10 repelling beads joined by 11 springs

Classical beads a to j move in a plane. Each of the springs ab, aj, bc, cd, ce, ch, ef, ei, ej, fg, gh has the energy r²/2, and each of the 45 pairs of beads adds 1/r², r being their distance. Springs can cross. Enclose the lowest energy E₀.

Bounds are rounded outwards (lower ones down, upper ones up), the best c down, and energies in other dimensions up. Unless stated otherwise, gaps come from the printed bounds, and shares of the gap are rounded so that they add up.

For any w > 0, 1/r² ≥ m(w) − wr²/2 with m = √(2w), and equality at w = 2/r⁴. Giving each pair a weight w leaves Σ m(w) plus a quadratic form in the positions, with the matrix Ω = L − L(w), where L is the springs' graph Laplacian and L(w) that of the weights. So Ω ⪰ 0 proves E₀ ≥ Σ m(w).

Equal weights. The degrees are 2, 2, 4, 1, 4, 2, 2, 2, 1, 2, and det(λ − L) = λ(λ − 2)(λ² − 4λ + 2)(λ³ − 8λ² + 14λ − 6)(λ³ − 8λ² + 18λ − 10). Its lowest nonzero root, 0.58579, must cover the eigenvalue 10w of L(w), so w = 0.05857 (rounded down) and E₀ ≥ 15.40.

Paths. There are 11, 18, 15, 1 pairs at graph distances D = 1, 2, 3, 4. Try w = c/D⁴. By Cauchy–Schwarz a pair's r² is at most D times the sum of r² along a shortest path, so it loads each spring there by c/D³, shared equally among such paths. The loads, divided by c, are
ce: 1 + 6/8 + 7/27 = 2.0093
bc ch ef ej: 1 + 4/8 + 5/27 + (1/2)/64 = 1.693
cd ei: 1 + 3/8 + 5/27 = 1.5602
ab aj fg gh: 1 + 2/8 + 2/27 + (1/2)/64 = 1.3319
Loads up to 1 keep Ω ⪰ 0, so c ≈ 0.4977. The unrounded c gives m ≈ 0.9977, 0.2494, 0.1109, 0.0624 and E₀ ≥ 17.18. Testing Ω directly allows c = 0.6918, for 20.26.

Free weights. E is convex in the Gram matrix of the beads, so its minimum in 9 dimensions is easy to find, and its unrounded distances give the best w, here rounded down.
pairs | D | r | w | m | r in 2D
ab aj fg gh | 1 | 1.297 | 0.705 | 1.1874 | 1.28
bc ch ef ej | 1 | 1.426 | 0.484 | 0.9839 | 1.42
cd ei | 1 | 1.374 | 0.561 | 1.0592 | 1.39
ce | 1 | 1.587 | 0.315 | 0.7937 | 1.65
ac ae cg eg | 2 | 2.371 | 0.0632 | 0.3555 | 2.42
bd dh fi ij | 2 | 2.162 | 0.0914 | 0.4276 | 1.90
be cf cj eh | 2 | 2.283 | 0.0735 | 0.3834 | 2.28
bh fj | 2 | 2.571 | 0.0457 | 0.3023 | 2.84
bj fh | 2 | 2.004 | 0.124 | 0.4980 | 1.90
ci de | 2 | 2.723 | 0.0363 | 0.2694 | 3.05
ad ai dg gi | 3 | 3.286 | 0.0171 | 0.1849 | 3.18
af ah bg gj | 3 | 3.494 | 0.0134 | 0.1637 | 3.82
bf hj | 3 | 3.260 | 0.0177 | 0.1881 | 3.42
bi df dj hi | 3 | 3.414 | 0.0147 | 0.1715 | 3.48
di | 3 | 3.484 | 0.0135 | 0.1643 | 4.44
ag | 4 | 4.093 | 0.00712 | 0.1193 | 4.55
Ω has the diagonal 0.395, 0.431, 1.846, 0.143, 1.846, 0.431, 0.395, 0.431, 0.143, 0.431, and exact elimination finds only the positive pivots 0.395, 0.211, 0.792, 0.03, 0.985, 0.263, 0.005, 0.0009, 0.001. So E₀ ≥ 21.14. Weights of 14 digits (<0.01 s) give 21.15, and with the best of 150 descents in 2D,
21.15 ≤ E₀ ≤ 21.30.

Relative to the upper bound, the gap is 28% with equal weights, 19% with paths, 4.9% with the best c and 0.70% with free weights. The relaxed optimum spans 3 dimensions (numerically), with Σx² = 15.0, 11.3, 4.48 along its principal axes. The trial has Σx² = 18.4, 14.9. Of the gap, from unrounded values, 10.5% is the quadratic form Ω, and the tangents lose 89.5%, led by the rows of bd (38.7%), di (13.7%) and ci (9.5%). The best energies found in 1D (44.02) and in 3D (21.16) obey the same bound.